The head of the 2 ← 0 band of ⁷Li⁹Be⁻

For the ¹Σ⁺ state of ⁷Li⁹Be⁻, let ρ = r/(2.926 Å) > 0 be the scaled bond length and z = 1 − 1/ρ. At rotational quantum number J, in cm⁻¹,

H_J = 0.4991(−d²/dρ² + J(J + 1)/ρ²) + V, V = 21420z² − 26900z³ − 14300z⁴ + 1500z⁵ + 200000z⁶.

The constant B = 0.4991 belongs to the reduced mass 3.9449 u. V was fitted to CCSD(T)/def2-TZVPPD energies from 2.46 to 3.77 Å (rms error 0.5 cm⁻¹ about its unrounded minimum) and made to keep a single well outside that range; the rounded numbers define H_J.

Its eigenvalues are E(v, J), v = 0, 1, …. The R branch has lines R(J) = E(2, J + 1) − E(0, J). Find a J at which they stop rising and turn back, and prove it. All claims are about this model, not about experiment.

Bounds, including derived ones, are rounded outwards (lower ones down, upper ones up). Widths come from the rounded bounds, not all of which are printed.

An uncertified grid solution has rotational constants B₀ = 0.49087 and B₂ = 0.45777. With m = J + 1 the lines are then near 382.34 + 0.94864m − 0.0331m², highest at J ≈ 13.3. The centrifugal term −4Dm³, with D = 0.4991²/21420 = 1.16×10⁻⁵, moves this to 12.9, and the grid's own lines peak at J = 13. A proof needs opposite signs for

R(13) − R(12) = E(2, 14) − E(2, 13) − E(0, 13) + E(0, 12),
R(14) − R(13) = E(2, 15) − E(2, 14) − E(0, 14) + E(0, 13).

Upper bounds alone decide neither. Sharp lower bounds up to v = 2 need a rough one on v = 3. Sturm's theorem gives V ≥ 13700(z − 0.005)² − 2 on z < 1. This Kratzer potential has the exact levels 13700·0.995²·(1 − g/n²) − 2, with g = 13700/0.4991 = 27449.4089 and n = v + ½ + √(g + (J + ½)²). Hence E(3, 12) ≥ 625.5 (n = 169.649508), E(3, 13) ≥ 637.4 (n = 169.727732), E(3, 14) ≥ 650.2 (n = 169.811933) and E(3, 15) ≥ 663.9 (n = 169.902100).

At J = 14, the 3 functions ρ^(196.7 + k) exp(−190ρ), k = 0, 1, 2, have Ritz values θ = 204.76, 397.93, 581.06, rounded up. The residuals (H − θᵢ)φᵢ of the Ritz vectors have the Gram matrix

G ≈ [75.73, −61.62, 43.83; −61.62, 292.3, −189.4; 43.83, −189.4, 617.5].

The distances to 650.2 are d = 445.4, 252.3, 69.15. Lehmann's lower bounds are the eigenvalues of the matrix form of Temple's formula,

θᵢδᵢⱼ − Gᵢⱼ/√(dᵢdⱼ) ≈ [204.59, 0.18, −0.25; 0.18, 396.76, 1.43; −0.25, 1.43, 572.12],

namely E(0, 14) ≥ 204.58, E(1, 14) ≥ 396.75 and E(2, 14) ≥ 572.13.

The table's first two rows take their upper bounds from ρ^196.7 to ρ^198.7, times exp(−190ρ), and each later row adds one power at either end. Widths of enclosures are relative to 2B = 0.9982, the spacing of lines near the band's origin. Bounds that are not printed are kept to 7 decimals. Lehmann's times leave out optimizing the Kratzer potential and the exponents.

lower bounds | width of E(0, 14) | width of E(2, 14) | R(13) − R(12) | R(14) − R(13) | time
Kratzer | 2310% | 8440% | [−108, 108] | [−107, 108] | 100 ms
Lehmann, 3 functions | 18% | 895% | [−10, 10] | [−10, 10] | 20 ms
Lehmann, 5 functions | 0.13% | 783% | [−8, 8] | [−8, 8] | 20 ms
Lehmann, 7 functions | 0.011% | 7.1% | [−0.05, 0.11] | [−0.12, 0.03] | 30 ms
Lehmann, 9 functions | 0.00028% | 0.55% | [0.020, 0.031] | [−0.052, −0.039] | 40 ms
Lehmann, 11 functions | 2.0×10⁻⁵% | 0.0097% | [0.02550, 0.02570] | [−0.04551, −0.04530] | 50 ms
Lehmann, 13 functions | 1.0×10⁻⁵% | 8.0×10⁻⁵% | [0.0256047, 0.0256063] | [−0.0454008, −0.0453987] | 50 ms

Both signs are first decided with 9 functions. The last row gives

J | E(0, J) | E(2, J + 1) | R(J)
12 | [178.3683046, 178.3683047] | [567.3282946, 567.3282952] | [388.9599899, 388.9599906]
13 | [191.0279405, 191.0279406] | [580.0135359, 580.0135367] | [388.9855953, 388.9855962]
14 | [204.6435452, 204.6435453] | [593.5837407, 593.5837418] | [388.9401954, 388.9401966]

So the R branch of ⁷Li⁹Be⁻ turns back at J = 13, about 6.65 cm⁻¹ above the band's origin. Both estimates name the right line.

Gaps and ratios use the printed bounds unless stated. Intermediate decimals and uncertified values are each rounded from full precision, but the formula for the lines and both estimates of J use the printed constants.